Boundary terms in a cluster bound for the t–J–V model on the zigzag ladder at n = 5/6

Spin-½ electrons move on an infinite one-dimensional lattice, and the operators c are projected so that no site is doubly occupied. The bonds are of two types:
  α (first neighbours): j–(j+1), with t = 1, V = 3, J = 0.4
  β (second neighbours): j–(j+2), with t = 0.5, V = 1.5, J = 0.1
Each site has four bonds.

  H = Σ_bonds [−t T_ij + V n_i n_j + J(S_i·S_j − (1/4) n_i n_j)],

with T_ij = Σ_σ (c†_iσ c_jσ + h.c.), n_i = n_i↑ + n_i↓ and S_i the spin at i. There are n = 5/6 electrons per site, and e is the ground-state energy per site.

Take 5 consecutive sites, numbered 1 to 5. Which equalities between the means of equivalent operators raise its lower bound on e most, starting from equal weights?

Bounds are rounded outwards (lower ones down, upper ones up). Gaps and percentages come from the printed numbers.

Averaging a ground state over the lattice's symmetries keeps its energy and gives equivalent terms equal means. So if a cluster operator h has the same total coefficient, for each type of term, as one cell of H − μ Σ n_i, then e − (5/6)μ = ⟨h⟩, which is at least the lowest level λ of h over all sectors of particle number and Sᶻ. Each bound has its own best μ, and a cluster's means refer to a mixture of the lowest states of h with the right density. The cluster has the bonds α 12 23 34 45, β 13 24 35. Equal weights give
  h = −0.25(T_12 + T_23 + T_34 + T_45) − (1/6)(T_13 + T_24 + T_35) + 0.1(S_1·S_2 + S_2·S_3 + S_3·S_4 + S_4·S_5) + 0.725(n_1 n_2 + n_2 n_3 + n_3 n_4 + n_4 n_5) + (1/30)(S_1·S_3 + S_2·S_4 + S_3·S_5) + (59/120)(n_1 n_3 + n_2 n_4 + n_3 n_5) − μ[0.2(n_1 + n_2 + n_3 + n_4 + n_5)],
and e ≥ 1.9881 at μ ≈ 13.27. The largest sector has 30 states. Some of the means that should agree are (uncertified)
  T_12 0.077, T_23 0.468;
  S_1·S_2 −0.606, S_2·S_3 −0.106;
  n_1 n_2 0.889, n_2 n_3 0.296;
  T_13 0.207, T_24 0.047;
  S_1·S_3 −0.0003, S_2·S_4 −0.105;
  n_1 n_3 0.370, n_2 n_4 0.815;
  n_1 0.982, n_2 0.907, n_3 0.389.

Upper bounds come from trial states. Uncorrelated sites, filled at random, have energy 875/288. A Fermi sea with one fixed spin direction on each site in a tripled cell (a net spin of 0.08 per site, densities that differ by up to 0.25 on equivalent sites) gives e ≤ 2.6622. Matrix-product states of bond dimension 16, 40 and 100 give e ≤ 2.4188, 2.4166 and 2.4161. A gap is the distance from a lower bound to 2.4161, relative to the energy 875/288 − 2.4161 ≈ 0.6221 gained over the uncorrelated sites.

If operators F and G are equivalent in the lattice, a multiple of F − G may be added to h, and the best one forces ⟨F⟩ = ⟨G⟩. Below, operators are averaged over the permutations generated by (1 5)(2 4). For the five types of operator whose means disagree most, among simple ones on up to three orbitals, imposing just the most violated relation gives
  n_1 − n_3, with mean 0.593: e ≥ 2.3001;
  n_1 n_2 − n_2 n_3, with mean 0.593: e ≥ 2.3001;
  n_1 n_2 n_4 − n_1 n_3 n_4, with mean 0.518: e ≥ 2.1072;
  S_2·S_3 − S_1·S_2, with mean 0.500: e ≥ 2.0456;
  n_2 n_4 − n_1 n_3, with mean 0.445: e ≥ 2.0407.
Each step below makes such trials and keeps the best, reoptimizing all coefficients.
step | F | G | ⟨F⟩, ⟨G⟩ before | both after | lower bound | its rise as a share of the starting gap
1 | n_1 | n_3 | 0.982, 0.389 | 0.899 | 2.3001 | 73%
2 | n_1 n_3 | n_2 n_4 | 0.798, 0.470 | 0.667 | 2.3297 | 6.9%
3 | T_13 | T_24 | 0.310, 0.138 | 0.256 | 2.3414 | 2.7%
4 | S_2·S_3 | S_1·S_2 | −0.324, −0.369 | −0.345 | 2.3427 | 0.3%

Every step only shifts weight between terms that h already had. Rounded to three decimals, the final certificate, at μ = 11.191, adds to h
  1.093(n_1 − n_3) + 0.323(n_1 n_3 − n_2 n_4) + 0.103(T_13 − T_24) + 0.066(S_2·S_3 − S_1·S_2).
With 0, 1, 2, … electrons the lowest levels are about 0.00, −3.49, −5.48, −6.66, −6.983, −6.983. The proved minimum gives e ≥ −6.9831 + 11.191 × 5/6 ≥ 2.3427.

Optimizing the weights of H's terms imposes 8 relations and gives 2.3427. Whole families, with S_ij = ½ c†_i σ c_j + h.c. (σ being the Pauli matrices), add next to nothing to that. The trials were of n_k T_ij, S_k·S_ij, n_k n_i n_j and n_k S_i·S_j, alone and in combination.

The gap 0.0734 of the best bound splits among the terms of H by the difference of their uncertified means:
term | coefficient per site | mean in the bound | in the best trial state | part of the gap
T_ij on α bonds | −1 | 0.31308 | 0.29859 | 0.0145
S_i·S_j on α bonds | 0.4 | −0.34455 | −0.31001 | 0.0138
n_i n_j on α bonds | 2.9 | 0.66667 | 0.66760 | 0.0027
T_ij on β bonds | −0.5 | 0.25563 | 0.17835 | 0.0386
S_i·S_j on β bonds | 0.1 | 0.04832 | 0.02879 | −0.0020
n_i n_j on β bonds | 1.475 | 0.66667 | 0.67048 | 0.0056
These approximate parts add up to 0.0732.

Result: 2.3427 ≤ e ≤ 2.4161, a gap of 12%. The lower bound comes from step 4, as worked above. The best mean-field energy found, 2.6622, is too high by 0.2461 to 0.3195.